A lower bound from overlapping impurity models for terrylene in the Hubbard model

The molecule is C₃₀H₁₆, with the SMILES c1cc2cccc3c4ccc5c6cccc7cccc(c8ccc(c(c1)c23)c4c85)c76. Its 30 carbons, numbered in that order, have one π orbital each, and the 37 bonds are 1–2–…–26, 28–29, 1–26, 3–27, 7–27, 8–28, 11–29, 12–30, 16–30, 20–30, 21–29, 24–28 and 25–27. The Hamiltonian is H = −Σ tᵢⱼhᵢⱼ + U Σ nᵢ↑nᵢ↓, where hᵢⱼ = Σσ (c†ᵢσ cⱼσ + h.c.) hops along a bond. The hopping tᵢⱼ is 0.9 on 7–8, 11–12, 20–21 and 24–25, and 1 on the other bonds, with U = 2.

We bound E₀, the lowest energy of this finite lattice model with 30 π electrons, by writing H as small impurity models plus free electrons.

Bounds are rounded outwards (lower ones down, upper ones up). Gaps and their percentages come from the printed numbers.

The Hückel levels are ±2.616, ±2.423, ±2.141, ±1.896, ±1.736, ±1.684, ±1.504, ±1.276, ±1.093, ±1 (three times), ±0.926, ±0.695 and ±0.266, so 30 free electrons close a shell below a gap of 0.532. The best determinant found, which breaks spin symmetry with |n↑ − n↓| up to 0.11, gives −27.513 and a matrix-product state of bond dimension 320 gives E₀ ≤ −29.348. The difference, 1.835, serves as the correlation energy.

Let P be the spin-summed density matrix of free electrons at a temperature τ. For τ = 0.5, the best of seven tried for single atoms, the chemical potential is 0.00 and the occupations, each rounded from its full value, are 1.99, 1.98, 1.97, 1.96, 1.94, 1.93, 1.91, 1.86, 1.80, 1.76 (×3), 1.73, 1.60, 1.26, 0.74, 0.40, 0.27, 0.24 (×3), 0.20, 0.14, 0.09, 0.07, 0.06, 0.04, 0.03, 0.02 and 0.01. In P, atom i is tied to just one other orbital, its bath fᵢ ∝ Σ Pᵢⱼcⱼ over j ≠ i. Since 2n↑n↓ = (n − 1)² + (n − 1), we take from H, for each atom, the two-orbital piece (nᵢ − 1)² − vΣσ(c†ᵢσfᵢσ + h.c.), with fᵢ normalized. What remains has no interaction, and the lowest energies of all the parts add up to a lower bound, although the fᵢ overlap. A piece's lowest energy is 0.5 − √(0.25 + 4v²). Below, fᵢ is row i of 100P, rounded and without its smallest entries, for the first of the equivalent atoms; v is tuned; and the slack is the piece's mean in the symmetry-averaged trial state less its bound.

atoms | fᵢ ∝ | v | energy ≥ | slack
1, 5, 14, 18 | 58c₂ + 58c₂₆ − 15c₂₇ − 7c₄ − 6c₂₄ + 4c₆ + 3c₈ | 0.57 | −0.7449 | 0.044
2, 4, 15, 17 | 58c₁ + 51c₃ − 15c₂₅ − 7c₅ − 3c₇ + 3c₂₃ + 3c₂₈ | 0.4 | −0.4434 | 0.076
3, 16 | 51c₂ + 51c₄ + 47c₂₇ − 15c₆ − 15c₂₆ − 3c₈ − 3c₂₄ | 0.74 | −1.0622 | 0.047
6, 13, 19, 26 | 58c₅ + 53c₇ − 15c₃ − 7c₉ − 5c₂₅ − 5c₂₈ + 4c₁ | 0.42 | −0.4776 | 0.077
7, 12, 20, 25 | 53c₆ + 48c₂₇ + 41c₈ − 15c₄ − 10c₂₄ − 6c₁₀ − 5c₂₆ − 3c₂ + 3c₂₂ − 3c₂₉ | 0.57 | −0.7449 | 0.068
8, 11, 21, 24 | 53c₉ + 48c₂₈ + 41c₇ − 14c₁₁ − 10c₂₅ − 6c₅ − 5c₂₃ + 3c₁ − 3c₃ − 3c₂₁ | 0.51 | −0.6360 | 0.084
9, 10, 22, 23 | 59c₁₀ + 53c₈ − 14c₂₉ − 7c₆ − 6c₁₂ − 5c₂₄ − 5c₂₇ + 3c₄ + 3c₂₀ + 3c₂₂ | 0.46 | −0.5471 | 0.067
27, 30 | 48c₇ + 48c₂₅ + 47c₃ − 15c₁ − 15c₅ − 10c₂₈ − 5c₉ − 5c₂₃ | 0.53 | −0.6721 | 0.058
28, 29 | 48c₈ + 48c₂₄ + 48c₂₉ − 14c₁₀ − 14c₂₂ − 10c₂₇ − 5c₆ − 5c₂₆ + 3c₂ + 3c₄ − 3c₁₂ − 3c₂₀ | 0.64 | −0.8742 | 0.050

The 30 pieces add up to at least −19.5926. H's one-body matrix less theirs has eigenvalues e = ±1.378, ±1.153, ±0.865, ±0.769, ±0.590, ±0.493, ±0.429, ±0.217, ±0.119, ±0.052, ±0.038, ±0.011, ±0.007, ±0.003 and ±0.001, and the remainder is Σ e(n − 1) over those orbitals. With 30 electrons Σ e(n − 1) is at least −12.251, so E₀ ≥ −12.251 − 19.5926 = −31.8436. The 30 pieces' slacks add up to 1.974, which is 79% of the 2.4956 between this and the upper bound. The pieces take so much hopping that the gap at the Fermi level shrinks from 0.532 to almost nothing in the remainder.

With P unrounded, τ sets how far the baths reach. A piece can also be a bond with its baths (orthogonalized to it and each other), any one-body terms and tuned shares of U. Each bound is found and verified in about 0.2 s for atoms and 1.3 s for bonds, and gaps are shares of the correlation energy.

τ | neighbours' share of Σ Pᵢⱼ², i ≠ j | E₀ ≥ from 30 atoms | gap | E₀ ≥ from 37 bonds | gap
0.1 | 86% | −33.138 | 207% | −31.128 | 97%
0.2 | 88% | −32.534 | 174% | −30.912 | 85%
0.3 | 90% | −32.131 | 152% | −30.750 | 76%
0.5 | 94% | −31.833 | 135% | −30.504 | 63%
0.7 | 97% | −31.949 | 142% | −30.438 | 59%
1 | 99% | −32.343 | 163% | −30.552 | 66%
2 | 99.9% | −33.136 | 206% | −30.914 | 85%

Without baths, the bounds and gaps are −42.513 (717%) for atoms, −39.102 (532%) for bonds, −34.977 (307%) for triples and −32.184 (155%) for connected sets of four. At best, −30.438 ≤ E₀ ≤ −29.348. At other U, the best of those temperatures give:

U | best determinant | E₀ ≤ | τ | E₀ ≥ from atoms | gap | τ | E₀ ≥ from bonds | gap
1 | −35.012 | −35.450 | 0.3 | −36.492 | 238% | 0.1 | −35.918 | 107%
4 | −16.656 | −20.131 | 1 | −24.875 | 137% | 1 | −22.044 | 55%
8 | −8.854 | −11.281 | 2 | −16.251 | 205% | 2 | −13.038 | 72%